Closed-form bounds for a benzenoid C₃₃H₁₉ radical of eight rings in the Hubbard model

The molecule is C₃₃H₁₉, with the SMILES [CH]1C=C2C(=CC=C3C2=CC2=CC4=CC=CC=C4C4=C2C3=C2C=CC=CC2=C4)C2=CC=CC=C12. Its 33 carbons, numbered in that order, have one π orbital each, and the 40 bonds are 1–2–…–27, 28–29–30–31–32–33, 1–33, 3–8, 4–28, 7–20, 10–19, 12–17, 18–27, 21–26 and 28–33. The Hamiltonian is H = −t Σ hᵢⱼ + U Σ nᵢ↑nᵢ↓, where hᵢⱼ = Σσ (c†ᵢσ cⱼσ + h.c.) hops along a bond. Here t = 1 and U = 2.4, so energies are in units of t.

We bracket E₀, the lowest energy of this finite lattice model with 33 π electrons, from the bond graph and its spectrum. Working figures are rounded, while bounds come from interval arithmetic.

Bounds are rounded outwards (lower ones down, upper ones up), and working figures to the nearest. Gaps and percentages come from the printed bounds.

The graph is bipartite, with the 17 atoms 1, 3, 5, 7, 9, 11, 13, 15, 17, 19, 21, 23, 25, 27, 28, 30 and 32 on one sublattice and 16 on the other, so by Lieb's theorem the ground state has spin 1/2. Its adjacency matrix A has one zero eigenvalue, and the others are ±x, where y = x² solves y¹⁶ − 40y¹⁵ + 719y¹⁴ − … + 7154 = 0. So x = 2.6306, 2.4289, 2.2084, 2.0927, 1.7937, 1.5976, 1.5791, 1.4430, 1.2947, 1.1666, 1.1575, 1.0645, 0.8326, 0.8055, 0.6739 and 0.5215. Dropping the repulsion gives E₀ ≥ −2Σx ≥ −46.582.

Langer and Mattis's bound splits H − 19.8 by spin, into two copies of Tσ + 0.6Σsᵢ(nᵢσ − ½), where Tσ is one spin's hopping and sᵢ = 2nᵢ,−σ − 1 = ±1 is conserved. With s the diagonal matrix of those signs, each is at least −½tr√(A² + 0.36 − 0.6(As + sA)). Changing sign on one sublattice reverses only the last term, so by concavity it can be dropped:
E₀ ≥ 19.8 − tr√(A² + 0.36) ≈ 19.8 − 2(2.6982 + 2.5019 + 2.2885 + 2.1770 + 1.8914 + 1.7066 + 1.6892 + 1.5628 + 1.4270 + 1.3119 + 1.3038 + 1.2219 + 1.0263 + 1.0044 + 0.9023 + 0.7950) − 0.6 = −31.8164, and the certified bound is E₀ ≥ −31.817.

Counting closed walks avoids the eigenvalues. From tr A² = 80, Jensen's inequality gives E₀ ≥ 19.8 − 33√(80/33 + 0.36) ≥ −35.264. The graph has 40 bonds, 61 two-bond paths, 95 three-bond paths, 14 three-armed stars and eight 6-cycles, so tr A⁴ = 2×40 + 4×61 = 324 and tr A⁶ = 2×40 + 12×61 + 6×95 + 12×14 + 12×8 = 1646. The Gauss rule with these moments of y = x² has nodes at the roots of 2146y² − 14199y + 13352, 1.13507 and 5.48142, with weights 23.21188 and 9.78812. It can only overestimate √(y + 0.36), whose fourth derivative is negative, so E₀ ≥ −32.239, which recovers 88% of the 3.447 that Jensen lost.

For upper bounds, let the two spins fill the negative levels of −A with opposite staggered potentials ±Δ. At Δ = 0.4, with ω = √(x² + Δ²), each eigenvalue ±x contributes −x²/ω to the hopping energy and Δ/ω to the total staggered moment.

x | eigenvalues | ω | x²/ω | Δ/ω
2.6306 | 2 | 2.661 | 2.601 | 0.150
2.4289 | 2 | 2.462 | 2.396 | 0.162
2.2084 | 2 | 2.244 | 2.173 | 0.178
2.0927 | 2 | 2.131 | 2.055 | 0.188
1.7937 | 2 | 1.838 | 1.750 | 0.218
1.5976 | 2 | 1.647 | 1.550 | 0.243
1.5791 | 2 | 1.629 | 1.531 | 0.246
1.4430 | 2 | 1.497 | 1.391 | 0.267
1.2947 | 2 | 1.355 | 1.237 | 0.295
1.1666 | 2 | 1.233 | 1.104 | 0.324
1.1575 | 2 | 1.225 | 1.094 | 0.327
1.0645 | 2 | 1.137 | 0.997 | 0.352
0.8326 | 2 | 0.924 | 0.750 | 0.433
0.8055 | 2 | 0.899 | 0.722 | 0.445
0.6739 | 2 | 0.784 | 0.579 | 0.510
0.5215 | 2 | 0.657 | 0.414 | 0.609
0.0000 | 1 | 0.400 | 0.000 | 1.000

The hopping energy is −44.688, and the moment per atom is m = 0.3301. Each atom's double occupancy is (1 − mᵢ²)/4, and uneven moments only lower the total, so this spin-density wave's repulsion is at most 19.8(1 − m²) ≈ 17.642, and E₀ ≤ −27.045. A self-consistent unrestricted determinant reaches −27.103, with |n↑ − n↓| = 0.51 (11), 0.46 (9), 0.44 (27), 0.37 (1, 13), 0.36 (5, 6, 25), 0.34 (2, 16, 22), 0.33 (15, 32), 0.32 (14, 23), 0.31 (24, 29), 0.29 (20, 30, 31), 0.28 (7, 17, 18), 0.27 (3, 8, 10), 0.26 (4), 0.25 (12, 19, 21), 0.24 (26), 0.23 (28) and 0.22 (33) on the atoms in brackets.

A product of singlets puts the six-electron ground state on the hexagons {1, 2, 3, 4, 28, 33}, {7, 8, 9, 10, 19, 20}, {12, 13, 14, 15, 16, 17} and {21, 22, 23, 24, 25, 26} (at most −4.9928 each) and the two-electron one on 5–6, 18–27, 29–30 and 31–32 (1.2 − √5.44 = −1.1324 each), and leaves one electron on atom 11. The other 12 bonds average to zero, so E₀ ≤ −24.500.

With the unrestricted determinant, −31.817 ≤ E₀ ≤ −27.103, a gap of 17% of that state's binding energy from separate atoms. Redoing the closed-form constructions at other U gives:

U | E₀ ≥ | ≤ spin-density wave | ≤ product of singlets | gap to the best of these
0.5 | −42.792 | −42.460 | −36.163 | 0.78%
1 | −39.410 | −38.339 | −32.650 | 2.8%
2 | −33.737 | −30.156 | −26.581 | 12%
4 | −25.659 | −18.308 | −17.988 | 40%
8 | −16.720 | −9.758 | −10.080 | 66%
16 | −9.450 | −4.968 | −5.226 | 81%